Free energy of the four-state Potts antiferromagnet on the diamond lattice

The infinite diamond lattice has sites A and B in each cell (x,y,z). The bonds are A–B, A–B(−1,0,0), A–B(0,−1,0), A–B(0,0,−1) and their translates, where a bare letter means cell 0. Each site has one of the colours a, b, c, d, and δᵢⱼ is 1 for equal colours and 0 otherwise. The Boltzmann weight has a factor (1/8)^δᵢⱼ for each bond. Z sums these weights on a box of N sites with free boundaries. Bound p = lim (ln Z)/N, which is −βf per site.

Bounds are rounded outwards (lower ones down, upper ones up). Gaps and percentages come from the printed numbers.

Give the states a, b, c, d independent probabilities (1/98, 1/98, 24/49, 24/49) on A; (24/49, 24/49, 1/98, 1/98) on B. By Gibbs–Bogoliubov, p is at least any state's entropy plus its mean log weight, here 0.7928 + 0.0400 ln(1/8), so p ≥ 0.7096.

Order the sites by z, then y, then x, then letter, and write the weight as a product of one factor W per site, which depends on that site and on a few earlier ones, its shield. Summing over the last site turns its W into a number R(shield), and so on backwards, so each site multiplies Z by between min R and max R. Moving a positive factor from some sites in one W to their translates in another leaves p unchanged, and can make R more even. Each site is numbered 0, and its shield 1, 2, … is the first k of its list, but always includes those before the semicolon, with which it interacts.
A: B(−1,0,0), B(0,−1,0), B(0,0,−1); B(1,−1,0), B(0,1,−1), B(1,0,−1), B(1,1,−1), B(2,−1,0)
B: A; B(1,−1,0), B(0,1,−1), B(1,0,−1), B(−1,0,0), B(1,1,−1), B(2,−1,0), B(0,2,−1)
Shield states are listed up to permuting the colours.

With nothing moved, only the sites that interact with site 0 matter.
A: W = (1/8)^(δ₀₁ + δ₀₂ + δ₀₃), so R(aaa) = 1/512 + 3 = 1537/512, R(aab) = R(aba) = R(abb) = 1/64 + 1/8 + 2 = 137/64, R(abc) = 3×1/8 + 1 = 11/8.
B: W = (1/8)^δ₀₁, and R = 1/8 + 3 = 25/8 always.
Hence 11/8 × 25/8 ≤ e^(2p) ≤ 1537/512 × 25/8, and 0.728 ≤ p ≤ 1.120.

At k = 2, move factors from 1,2 of A to 0,2 of B.
A: W = (1/8)^(δ₀₁ + δ₀₂ + δ₀₃) · (2/3)^δ₁₂, so R(aaa) = 1/768 + 3×2/3 = 1537/768, R(aab) = 1/96 + 1/12 + 2×2/3 = 137/96, R(aba) = R(abb) = 1/64 + 1/8 + 2 = 137/64, R(abc) = 3×1/8 + 1 = 11/8.
B: W = (1/8)^δ₀₁ · (3/2)^δ₀₂, so R(aa) = 3/16 + 3 = 51/16, R(ab) = 1/8 + 3/2 + 2 = 29/8.
Hence 11/8 × 51/16 ≤ e^(2p) ≤ 137/64 × 29/8, and 0.738 ≤ p ≤ 1.025.

At k = 4, move factors from 1,2 of A to 0,2 of B; 1,3 of A to 0,4 of B and 2,3 of A to 0,3 of B.
A: W = (1/8)^(δ₀₁ + δ₀₂ + δ₀₃) · (4/5)^(δ₁₂ + δ₁₃ + δ₂₃), so R(aaaa) = R(aaab) = 0.001 + 3×0.512 = 1.537, R(abca) = R(abcb) = R(abcc) = R(abcd) = 3×0.125 + 1 = 1.375, and otherwise R = 1.713.
B: W = (1/8)^δ₀₁ · (5/4)^(δ₀₂ + δ₀₃ + δ₀₄), so R(aaaa) = 125/512 + 3 = 1661/512, R(aaab) = R(aaba) = R(abaa) = 441/128, R(aabb) = R(abab) = R(abba) = 119/32, R(aabc) = R(abac) = R(abca) = 117/32, R(abbb) = 1/8 + 125/64 + 2 = 261/64, R(abbc) = R(abcb) = R(abcc) = 63/16, R(abcd) = 31/8.
Hence, rounding outwards, 1.375 × 1661/512 ≤ e^(2p) ≤ 1.713 × 261/64, and 0.747 ≤ p ≤ 0.972.

Next, arbitrary moved factors are optimized for each side separately, the lower one by a local search. The upper bound is then the Markov entropy decomposition, which replaces the entropy per site by that of a site given its shield. Gaps are relative to Δ = p − 0.3466, the gain over uniformly random states, which is 0.555 at the midpoint of the best bounds.
k | shield states | p ≥ | p ≤ | gap/Δ | time
1 | 6 | 0.780 | 1.120 | 61% | 0.1 s
2 | 7 | 0.783 | 1.011 | 41% | 0.2 s
3 | 10 | 0.799 | 1.011 | 38% | 0.2 s
4 | 30 | 0.843 | 0.934 | 16% | 0.2 s
5 | 102 | 0.851 | 0.932 | 15% | 0.4 s
6 | 374 | 0.868 | 0.929 | 11% | 2 s
7 | 1,430 | 0.872 | 0.929 | 10% | 11 s
8 | 5,590 | 0.875 | 0.929 | 9.7% | 4 s

Adding B(1,−1,0) for A and B(1,0,−1) for B at k = 4 divides the gap by 2.3, while adding B(2,−1,0) for A and B(0,2,−1) for B at k = 8 removes 5.3% of it. The Bethe approximation, 0.8926, is not excluded by the bounds. At k = 6, the upper bound is 1.120 with nothing moved, no better with one-site factors, 0.954 with pairs and 0.929 with triples, as with all factors.

The local distribution that attains the k = 8 upper bound has, uncertified, ⟨δᵢⱼ⟩ = 0.028, against 0.020 in the product state.